Bound states of a network with two attractive vertices and four leads

The wires are AB, EF, FG, FH, GI, IJ of length 1; BC, BE, CD, DL, IK, IL, JM of length 2. Half-infinite leads start at B, C, K and L. A continuous ψ has the energy ∫ψ′² + Σαψ(vertex)², with α = −1 at K; α = −1/2 at E; α = 0 at A, B, C, F, H, I and L; α = 1 at D and G; α = 3 at J and M. Count the levels λ = −κ² below the continuum, and bound them.

Bounds on λ and κ are rounded outwards (lower ones down, upper ones up), and for the supersolution κ coth κℓ is rounded down and κ/sinh κℓ up. Percentages and factors come from the printed bounds, and are rounded up.

For given vertex values, named after the vertices, the least energy is approached with ψ linear on the wires and nearly constant on the leads:

A² + 2B² + C² + 2D² + E² + 3F² + 3G² + H² + 3I² + 9J²/2 − K²/2 + L² + 7M²/2 − 2AB − BC − BE − CD − DL − 2EF − 2FG − 2FH − 2GI − 2IJ − IK − IL − JM
= (A − B)² + (H − F)² − (1/2)(K + I)² + (7/2)(M − J/7)² + (31/7)(J − 7I/31)² + (B − C/2 − E/2)² + (3/4)(C − 2D/3 − E/3)² + (5/3)(D − E/10 − 3L/10)² + (13/20)(E − 20F/13 − L/13)² + (6/13)(F − 13G/6 − L/6)² + (5/6)(G − 6I/5 − L/5)² + (643/310)(I − 217L/643)² + (725/1286)L².

With one negative square, there is exactly one negative level.

Cutting every wire at its midpoint lowers all levels, and forcing ψ = 0 at a vertex's neighbours raises the lowest. Either way, each attractive vertex is left at the centre of a star, whose κ solves one equation.

vertex | cut star | pinned star
E | κ[tanh(κ/2) + tanh(κ)] = 1/2, κ ≤ 0.602 | unbound: Σ1/ℓ = 3/2 ≥ 1/2
K | κ[1 + tanh(κ)] = 1, κ ≤ 0.64 | κ[1 + coth(2κ)] = 1, κ ≥ 0.398

So −0.410 ≤ λ₁ ≤ −0.158.

For given vertex values, the least energy plus κ²∫ψ² is a quadratic form. Its matrix Q has the diagonal α + κ×(leads) + Σκ coth κℓ and the off-diagonals −κ/sinh κℓ. At κ = 0.45, (κ coth κℓ, κ/sinh κℓ) is (1.066, 0.968) for ℓ = 1; (0.628, 0.439) for ℓ = 2. Rounded down and applied to (2, 2, 1, 1, 4, 4, 5, 4, 9, 2, 51, 3, 1), Q gives

A: 1.066×2 − 0.968×2 = 0.196
B: 2.772×2 − 0.968×2 − 0.439×(1 + 4) = 1.413
C: 1.706×1 − 0.439×(2 + 1) = 0.389
D: 2.256×1 − 0.439×(1 + 3) = 0.5
E: 1.194×4 − 0.439×2 − 0.968×4 = 0.026
F: 3.198×4 − 0.968×(4 + 5 + 4) = 0.208
G: 3.132×5 − 0.968×(4 + 9) = 3.076
H: 1.066×4 − 0.968×4 = 0.392
I: 3.388×9 − 0.968×(5 + 2) − 0.439×(51 + 3) = 0.01
J: 4.694×2 − 0.968×9 − 0.439×1 = 0.237
K: 0.078×51 − 0.439×9 = 0.027
L: 1.706×3 − 0.439×(1 + 9) = 0.728
M: 3.628×1 − 0.439×2 = 2.75

Such a positive vector with no negative row (a supersolution) makes Q positive semidefinite, so λ₁ ≥ −0.2025. In general Q has one negative pivot for each level below −κ². Take the pivots from A to M.

At κ = 0.446 they are 1.07, 1.88, 1.60, 2.13, 1.08, 2.33, 2.73, 0.605, 3.01, 4.38, 0.0033, 0.093, 2.48, and at 0.445 the negative one is L's −1.4, so −0.19892 ≤ λ₁ ≤ −0.19802.

Against that upper bound, κ² of the deepest cut star overstates the binding energy by at most a factor of 2.1, and the supersolution, with κ set just above the numerical ground state's, overstates it by at most 2.3%.

With R the inverse of the zero-energy form's matrix, changing one α by −1/Rᵥᵥ makes that form singular, and a level passes through zero.

vertex | α | Rᵥᵥ | the count becomes
A | 0 | 21.38 | 2 for α < about −0.0468
B | 0 | 20.38 | 2 for α < about −0.0491
C | 0 | 8.339 | 2 for α < about −0.120
D | 1 | 1.385 | 2 for α < about 0.278
E | −1/2 | 37.51 | 2 for α < about −0.527
F | 0 | 433/29 | 2 for α < −29/433 ≈ −0.0670
G | 1 | 2.543 | 2 for α < about 0.607
H | 0 | 462/29 | 2 for α < −29/462 ≈ −0.0628
I | 0 | 496/725 | 2 for α < −725/496 ≈ −1.46
J | 3 | 189/725 | 2 for α < −158/189 ≈ −0.836
K | −1 | −954/725 | 0 for α ≥ −229/954 ≈ −0.240
L | 0 | 1.774 | 2 for α < about −0.564
M | 3 | 211/725 | 2 for α < −92/211 ≈ −0.436